A particle in a wavy disc with the harmonics 1, 5 and 6

A hard wall follows (ρ cos t, ρ sin t), with ρ = 1 + 0.2 cos t + 0.05 cos 5t − 0.02 cos 6t. Bound the lowest eigenvalue λ of the continuum −∇² inside.

Bounds, including those on the sums u and v, are rounded outwards (lower ones down, upper ones up). Percentages come from the printed bounds.

The area is 1.02145π, so Faber–Krahn gives λ ≥ 5.661. In polar coordinates, these two sums solve −∇²ψ = k²ψ exactly, for k = 2.35 and 2.44:

u = J₀(2.35r) + 0.46 J₁(2.35r) cos θ + 0.04 J₂(2.35r) cos 2θ − 0.04 J₃(2.35r) cos 3θ − 0.19 J₄(2.35r) cos 4θ + 4.6 J₅(2.35r) cos 5θ − 11 J₆(2.35r) cos 6θ
v = J₀(2.44r) + 0.57 J₁(2.44r) cos θ + 0.04 J₂(2.44r) cos 2θ + 0.04 J₃(2.44r) cos 3θ − 0.46 J₄(2.44r) cos 4θ + 4 J₅(2.44r) cos 5θ − 7.4 J₆(2.44r) cos 6θ

Along the part of the wall that symmetry doesn't repeat, with each term rounded to four decimals and left out if that gives zero:

t | r | u on the wall | v on the wall
0° | 1.230 | −0.2207 + 0.1742 + 0.0193 − 0.0116 − 0.0224 + 0.1691 − 0.1027 = 0.0052 | −0.2605 + 0.1930 + 0.0194 + 0.0124 − 0.0608 + 0.1724 − 0.0845 = −0.0086
15° | 1.206 | −0.1989 + 0.1769 + 0.0166 − 0.0079 − 0.0105 + 0.0402 = 0.0164 | −0.2401 + 0.1982 + 0.0168 + 0.0085 − 0.0286 + 0.0411 = −0.0041
30° | 1.150 | −0.1435 + 0.1756 + 0.0094 + 0.0090 − 0.1095 + 0.0713 = 0.0123 | −0.1874 + 0.2013 + 0.0096 + 0.0247 − 0.1121 + 0.0588 = −0.0051
45° | 1.106 | −0.0965 + 0.1532 + 0.0067 + 0.0159 − 0.0754 = 0.0039 | −0.1419 + 0.1781 − 0.0072 + 0.0436 − 0.0773 = −0.0047
60° | 1.105 | −0.0953 + 0.1085 − 0.0092 + 0.0094 + 0.0079 + 0.0531 − 0.0573 = 0.0171 | −0.1408 + 0.1262 − 0.0094 − 0.0101 + 0.0217 + 0.0544 − 0.0474 = −0.0054
75° | 1.100 | −0.0898 + 0.0565 − 0.0158 + 0.0066 − 0.0078 + 0.1005 = 0.0502 | −0.1354 + 0.0659 − 0.0162 − 0.0071 − 0.0214 + 0.1031 = −0.0111
90° | 1.020 | 0.0041 − 0.0172 − 0.0122 + 0.0368 = 0.0115 | −0.0428 − 0.0178 − 0.0334 + 0.0305 = −0.0635
105° | 0.900 | 0.1582 − 0.0675 − 0.0131 − 0.0042 − 0.0039 − 0.0405 = 0.0290 | 0.1127 − 0.0821 − 0.0137 + 0.0046 − 0.0109 − 0.0419 = −0.0313
120° | 0.855 | 0.2186 − 0.1325 − 0.0071 − 0.0052 + 0.0033 − 0.0165 − 0.0136 = 0.0470 | 0.1745 − 0.1624 − 0.0074 + 0.0057 + 0.0091 − 0.0171 − 0.0113 = −0.0089
135° | 0.894 | 0.1662 − 0.1848 − 0.0041 + 0.0077 + 0.0288 = 0.0138 | 0.1208 − 0.2251 + 0.0045 + 0.0213 + 0.0297 = −0.0488
150° | 0.890 | 0.1713 − 0.2267 + 0.0075 + 0.0038 + 0.0345 + 0.0171 = 0.0075 | 0.1261 − 0.2763 + 0.0078 + 0.0105 + 0.0357 + 0.0142 = −0.0820
165° | 0.794 | 0.3018 − 0.2585 + 0.0111 + 0.0031 − 0.0025 − 0.0061 = 0.0489 | 0.2603 − 0.3193 + 0.0117 − 0.0034 − 0.0070 − 0.0063 = −0.0640
180° | 0.730 | 0.3890 − 0.2662 + 0.0114 + 0.0035 − 0.0037 − 0.0157 − 0.0055 = 0.1128 | 0.3509 − 0.3312 + 0.0121 − 0.0038 − 0.0103 − 0.0163 − 0.0046 = −0.0032

A fine grid with a bound on the second derivative proves u ≥ 0.0038 and v ≤ −0.0032 on the whole wall. As v(0) = 1, a nodal domain of v lies inside, so λ ≤ 2.44² = 5.9536. If u were negative somewhere inside, that nodal domain would have the level 2.35², and so by Faber–Krahn an area of at least 1.047π. The area 1.02145π is too small. So u is positive, and by Barta λ ≥ 2.35² = 5.5225, which falls short of the first bound. Linear programs for the coefficients, which must leave a margin for the gaps in the grid, give:

highest order | lower | upper | gap/upper | time
0 | 3.8 | 10.9 | 65% | 0.2 s
1 | 5.10 | 6.33 | 19% | 0.4 s
2 | 5.15 | 6.28 | 18% | 0.4 s
4 | 5.27 | 6.09 | 13% | 0.4 s
7 | 5.64 | 5.87 | 3.9% | 0.6 s
11 | 5.69 | 5.81 | 2.1% | 0.9 s
17 | 5.728 | 5.773 | 0.78% | 1.6 s

The best lower bound, 5.728, beats Faber–Krahn by 1.2%.